Six impenetrable particles of unequal masses

Point particles of masses 2, 1, 3, 1, 1 and 3 keep that order in a hard box of length 1. H = −Σ(1/mᵢ)∂ᵢ², and ψ vanishes at every contact, so this is a billiard in a 6-simplex. Bound its ground energy E, in units of π².

Bounds are rounded outwards (lower ones down, upper ones up). Percentages come from the printed bounds.

Equal masses m are free fermions with E = 91/m, and adding mass lowers E, so 91/3 ≤ E ≤ 91.

Let s₀, …, s₆ be the gaps. Their product φ is positive, and its local energy Hφ/φ, whose minimum is a lower bound (Barta), is 1/(s₀s₁) + 2/(s₁s₂) + 2/(3s₂s₃) + 2/(s₃s₄) + 2/(s₄s₅) + 2/(3s₅s₆). Apply AM–GM with the weights (7, 8, 3, 8, 7, 6)/39. The resulting monomial is least at s = (7, 15, 11, 11, 15, 13, 6)/78, so π²E ≥ 8×39³/(6⁶·7¹⁴·8¹⁶·9³·11²²·13¹³·14⁷·15³⁰·18⁶)^(1/39), or E ≥ 35.70.

Dropping the kinetic energy of every (k + 1)-th particle turns it into a wall that may stand anywhere. A block between walls costs e/length², and by Hölder the blocks together cost at least (Σ∛e)³. Unequal blocks are triangles and tetrahedra, certified by finite elements. Their e and all cube roots are rounded down.

k | frozen particles | blocks' masses and e | cost
1 | 1, 3, 5 | (1) 1; (1) 1; (3) 1/3 | (1 + 1 + 0.693)³ ≥ 19.53
1 | 2, 4, 6 | (2) 1/2; (3) 1/3; (1) 1 | (0.793 + 0.693 + 1)³ ≥ 15.36
2 | 1, 4 | (1, 3) 3.111; (1, 3) 3.111 | (1.459 + 1.459)³ ≥ 24.84
2 | 2, 5 | (2) 1/2; (3, 1) 3.111; (3) 1/3 | (0.793 + 1.459 + 0.693)³ ≥ 25.54
2 | 3, 6 | (2, 1) 3.643; (1, 1) 5 | (1.538 + 1.709)³ ≥ 34.23
3 | 1, 5 | (1, 3, 1) 10.83; (3) 1/3 | (2.212 + 0.693)³ ≥ 24.51
3 | 2, 6 | (2) 1/2; (3, 1, 1) 10.12 | (0.793 + 2.163)³ ≥ 25.82
3 | 3 | (2, 1) 3.643; (1, 1, 3) 10.12 | (1.538 + 2.163)³ ≥ 50.69
3 | 4 | (2, 1, 3) 7.924; (1, 3) 3.111 | (1.993 + 1.459)³ ≥ 41.13

Each particle moves in k of its k + 1 rows, so E ≥ 19.53 + 15.36 ≥ 34.89, E ≥ (24.84 + 25.54 + 34.23)/2 ≥ 42.30 and E ≥ (24.51 + 25.82 + 50.69 + 41.13)/3 ≥ 47.38. From above, try Πsᵃ, with a power a for each gap.

gap | adjacent Σ1/m | a | Σ(1/m)/(2a − 1) | mean s
s₀ | 1/2 | 1 | 1/2 | 3/26.5 = 0.113
s₁ | 1/2 + 1 = 3/2 | 3/2 | 3/4 | 4/26.5 = 0.151
s₂ | 1 + 1/3 = 4/3 | 3/2 | 2/3 | 4/26.5 = 0.151
s₃ | 1/3 + 1 = 4/3 | 3/2 | 2/3 | 4/26.5 = 0.151
s₄ | 1 + 1 = 2 | 7/4 | 4/5 | 4.5/26.5 = 0.170
s₅ | 1 + 1/3 = 4/3 | 3/2 | 2/3 | 4/26.5 = 0.151
s₆ | 1/3 | 1 | 1/3 | 3/26.5 = 0.113

With Σ(2a + 1) = 26.5 and the fourth column's sum, Dirichlet's integral gives π²E ≤ 25.5×24.5×(263/60)/4. A polynomial factor improves on it:

degree | terms | E ≤ | excess over 50.69 | time
0 | 1 | 69.37 | 37% | 8 ms
1 | 7 | 68.73 | 36% | 8 ms
2 | 28 | 63.47 | 25% | 10 ms
3 | 84 | 62.19 | 23% | 20 ms

So 50.69 ≤ E ≤ 62.19, where the lower bound is the cost of freezing particle 3, since each row is a bound by itself. The last trial state has the mean gaps (0.111, 0.157, 0.152, 0.154, 0.175, 0.152, 0.099).